Lower bounds from spin-reflection positivity for a seven-site cluster with 14 bonds in the attractive Hubbard model

The seven sites have one orbital each, and the 14 bonds are 1–2–…–7, 1–3, 1–4, 1–5, 1–6, 1–7, 2–7, 3–6 and 4–7. The Hamiltonian is H = −t Σ hᵢⱼ + U Σ nᵢ↑nᵢ↓, where hᵢⱼ = Σσ (c†ᵢσ cⱼσ + h.c.) hops along a bond. Here t = 1 and U = −4, so energies are in units of t.

E(N) is the lowest energy of this finite lattice model with N electrons. We certify E(4) and its even neighbours.

Bounds are rounded outwards (lower ones down, upper ones up), unless marked ≈. Differences and percentages come from the printed numbers, and errors marked < are rounded up.

Every multiplet of 4 electrons has a state with two of each spin. Its amplitudes form a 21×21 matrix W, indexed by the up and down occupations a and b. H acts as L(W) = TW + WT + D∘W, where T is the one-body operator for two spinless fermions, ∘ multiplies entries and D(a, b) = −4a·b. So D is minus a Gram matrix.

Replacing a Hermitian W by |W| can't raise that term and changes no other, so some lowest state has W₀ ⪰ 0 (Lieb). If W ≻ 0 and L(W) ⪰ eW, then E(4) tr(W₀W) = tr(W₀L(W)) ≥ e tr(W₀W). This matrix form of Barta's bound needs only 21×21 factorizations for 441 amplitudes. The one-electron levels are −4.156, −0.732, 0 (twice), 0.631, 1.525 and 2.732. W = 1 has L(W) = 2T − 8, so the lowest two give e ≈ 2×(−4.888) − 8 = −17.776. The best determinant found gives −13.00997 and a converged Lanczos vector −13.73594. Errors below are measured from the latter, as shares of the correlation energy between the two, 0.72597.

The matrix exp(−βT) is a number-projected BCS state, and multiplying its entries by exp(−gD), a Gutzwiller factor, keeps it positive. With tr W² = 1 and δ = 10⁻⁷ added to the diagonal, the largest e and the Rayleigh quotient bracket E(4) (a dash is below −100):

β | g = 0 | g = 0.05 | g = 0.1 | g = 0.2 | g = 0.3
0.3 | [−14.58, −13.17] | [−14.9, −12.82] | [−15.2, −12.3] | [−15.8, −11.3] | [−16.3, −10.3]
0.5 | [−39, −13.46] | [−14.23, −13.50] | [−14.43, −13.31] | [−15.1, −12.4] | [−15.7, −11.3]
0.7 | [–, −13.32] | [−19.6, −13.56] | [−14.08, −13.57] | [−14.68, −12.96] | [−15.4, −11.9]
1.5 | [–, −12.92] | [−31, −13.38] | [−17.3, −13.62] | [−14.61, −13.39] | [−14.9, −12.4]
3 | [–, −12.6] | [−37, −13.16] | [−20.9, −13.47] | [−17.9, −13.42] | [−16.6, −12.6]
10 | [–, −12.5] | [−54, −13.04] | [−35, −13.37] | [−37, −13.37] | [−39, −12.6]

The best lower bound here, at β = 0.7 and g = 0.1, errs by 47%, and the best upper bound, at β = 1.5 and g = 0.1, by 16%. Lanczos vectors grown from W = 1 needn't be positive, so δ is tuned for their lower bounds.

steps | least eigenvalue of W | δ | E(4) ≥ | error | E(4) ≤ | error
4 | 0.008 | 0.03 | −14.29 | 76% | −13.513 | 31%
8 | 0.01 | 0.03 | −14.32 | 80% | −13.707 | 4.0%
12 | 0.01 | 0.001 | −13.795 | 8.1% | −13.73591 | 0.0041%
16 | 0.01 | 3×10⁻⁵ | −13.73661 | 0.092% | −13.73594 | <0.002%

After 34 Lanczos steps, W's eigenvalues begin 0.857, 0.330, 0.231, 0.231 and 0.118. With δ = 10⁻⁷ it proves −13.73596 ≤ E(4) ≤ −13.73594, in <0.01 s. Other sectors go the same way.

N | size of W | free electrons | E(N) ≥ | E(N) ≤ | E(N) − E(N − 2)
2 | 7 | −8.312 | −9.2641 | −9.2640 | –
4 | 21 | −9.776 | −13.7360 | −13.7359 | [−4.4720, −4.4718]
6 | 35 | −9.776 | −17.6942 | −17.6941 | [−3.9583, −3.9581]
8 | 35 | −9.776 | −21.3844 | −21.3843 | [−3.6903, −3.6901]

So at N = 4 the next pair costs 0.5135 to 0.5139 more than the last, against 1.464 for free electrons.